12 to 27 fermions held together by softened gravity

N identical fermions move in the three-dimensional continuum at zero total momentum, with H = Σpᵢ²/2m + Σv(rᵢⱼ) over all pairs and v(r) = −erf(0.25r)/r. Units are ħ = m = 1. They have three spin states. Bound the bottom E of the spectrum when these hold 5 + 5 + 2, 6 + 3 + 3 or 14 + 8 + 5 particles.

Bounds are rounded outwards (lower ones down, upper ones up), with each boson energy in the summary rounded up. Gaps come from the printed numbers.

Pairs. At zero total momentum H is the sum over pairs of ap² + v with a = 2/N (Hall–Post), so an even pair is above that operator's lowest even level, and an odd pair above its lowest odd one (0 if there is none). Even pairs outnumber odd ones by at most Σ(column − row) over the Young diagram whose columns are the spin populations.
Stars. H is also half the sum, over each choice of a central particle, of the others moving independently around it in ap² + v with a = 1/(N − 1) (Lévy-Leblond). They must fill its levels by Pauli's rule. Let Fₙ be the sum of the lowest n states; labels such as 1p count the levels within a partial wave. A spin state with n particles then contributes [(N − n)Fₙ + nFₙ₋₁]/2.
Upper bounds come from determinants of oscillator orbitals, the lowest being exp(−r²/2s), filled in the order x, y, z, xx, xy, xz, yy, …. With Q quanta, their internal kinetic energy is (Q + (3/2)(N − 1))/2s, and their potential energy is a sum of Talmi integrals Iₖ, the means of v in the densities r²ᵏ exp(−r²/2s). As v is concave in r², any tangent α + λr² lies above it, and that solvable problem bounds E from the same side (envelope theory).

N = 5 + 5 + 2. At a = 1/6 the even and odd levels are at least −0.1999 and −0.1533. The diagram gives −12, so at least 39 of the 66 pairs are odd, and E ≥ 27 × (−0.1999) + 39 × (−0.1533) ≥ −11.38. At a = 1/11 the lowest states are at or above −0.2192 (1s), −0.1816 (1p ×3) and −0.1525 (2s), so E ≥ 7 F₅ + 5 F₄ + 5 F₂ + F₁ = 7 × (−0.9165) + 5 × (−0.7640) + 5 × (−0.4008) + 1 × (−0.2192) ≥ −12.46. The determinant has Q = 11 and ⟨H⟩ = 13.75/s + (1337/64)I₀ + (551/16)I₁ + (67/32)I₂ + (111/16)I₃ + (105/64)I₄. At s = 4.21, I₀, I₁, … ≈ −0.2283, −0.2021, −0.1813, −0.1646, −0.1510, so ⟨H⟩ ≈ 3.27 − 13.50 and E ≤ −10.23. The tangent at r = 4.28 has α ≈ −0.2599 and λ ≈ 0.003096, so E ≤ 66α + 27.5√(24λ) ≤ −9.65.

N = 6 + 3 + 3. At a = 1/6 the even and odd levels are at least −0.1999 and −0.1533. The diagram gives −12, so at least 39 of the 66 pairs are odd, and E ≥ 27 × (−0.1999) + 39 × (−0.1533) ≥ −11.38. At a = 1/11 the lowest states are at or above −0.2192 (1s), −0.1816 (1p ×3), −0.1525 (2s) and −0.1479 (1d ×5), so E ≥ 3 F₆ + 3 F₅ + 9 F₃ + 3 F₂ = 3 × (−1.0644) + 3 × (−0.9165) + 9 × (−0.5824) + 3 × (−0.4008) ≥ −12.39. The determinant has Q = 11 and ⟨H⟩ = 13.75/s + 21I₀ + (133/4)I₁ + (5/2)I₂ + (37/4)I₃. At s = 4.21, I₀, I₁, … ≈ −0.2283, −0.2021, −0.1813, −0.1646, so ⟨H⟩ ≈ 3.27 − 13.49 and E ≤ −10.22. The tangent at r = 4.28 has α ≈ −0.2599 and λ ≈ 0.003096, so E ≤ 66α + 27.5√(24λ) ≤ −9.65.

N = 14 + 8 + 5. At a = 2/27 the even and odd levels are at least −0.2247 and −0.1901. The diagram gives −111, so at least 231 of the 351 pairs are odd, and E ≥ 120 × (−0.2247) + 231 × (−0.1901) ≥ −70.88. At a = 1/26 the lowest states are at or above −0.2397 (1s), −0.2133 (1p ×3), −0.1905 (2s), −0.1885 (1d ×5), −0.1686 (2p ×3) and −0.1652 (1f ×7), so E ≥ 6.5 F₁₄ + 7 F₁₃ + 9.5 F₈ + 4 F₇ + 11 F₅ + 2.5 F₄ = 6.5 × (−2.6836) + 7 × (−2.5184) + 9.5 × (−1.6356) + 4 × (−1.4471) + 11 × (−1.0701) + 2.5 × (−0.8796) ≥ −70.37. The determinant has Q = 43 and ⟨H⟩ = 41/s + (2197/32)I₀ + (705/4)I₁ − (743/16)I₂ + 159I₃ − (1679/32)I₄ + 46I₅. At s = 2.58, I₀, I₁, … ≈ −0.24530, −0.22536, −0.20834, −0.19373, −0.18111, −0.17016, so ⟨H⟩ ≈ 15.89 − 76.01 and E ≤ −60.12. The tangent at r = 3.81 has α ≈ −0.2667 and λ ≈ 0.003510, so E ≤ 351α + 82√(54λ) ≤ −57.91.

Summary. The first bound puts every pair in the even level. The gap is between the best lower bound and the upper one, relative to the size of the lower bound.
N | no Pauli rule | parity | stars | upper bound | gap
5 + 5 + 2 | −13.20 | −11.38 | −12.46 | −10.23 | 10% (parity)
6 + 3 + 3 | −13.20 | −11.38 | −12.39 | −10.22 | 10% (parity)
14 + 8 + 5 | −78.87 | −70.88 | −70.37 | −60.12 | 15% (stars)
Subtracting the energy of a Gaussian state of as many bosons proves that antisymmetry costs at least −11.38 + 13.17 = 1.79 for N = 5 + 5 + 2, −11.38 + 13.17 = 1.79 for N = 6 + 3 + 3 and −70.37 + 78.83 = 8.46 for N = 27.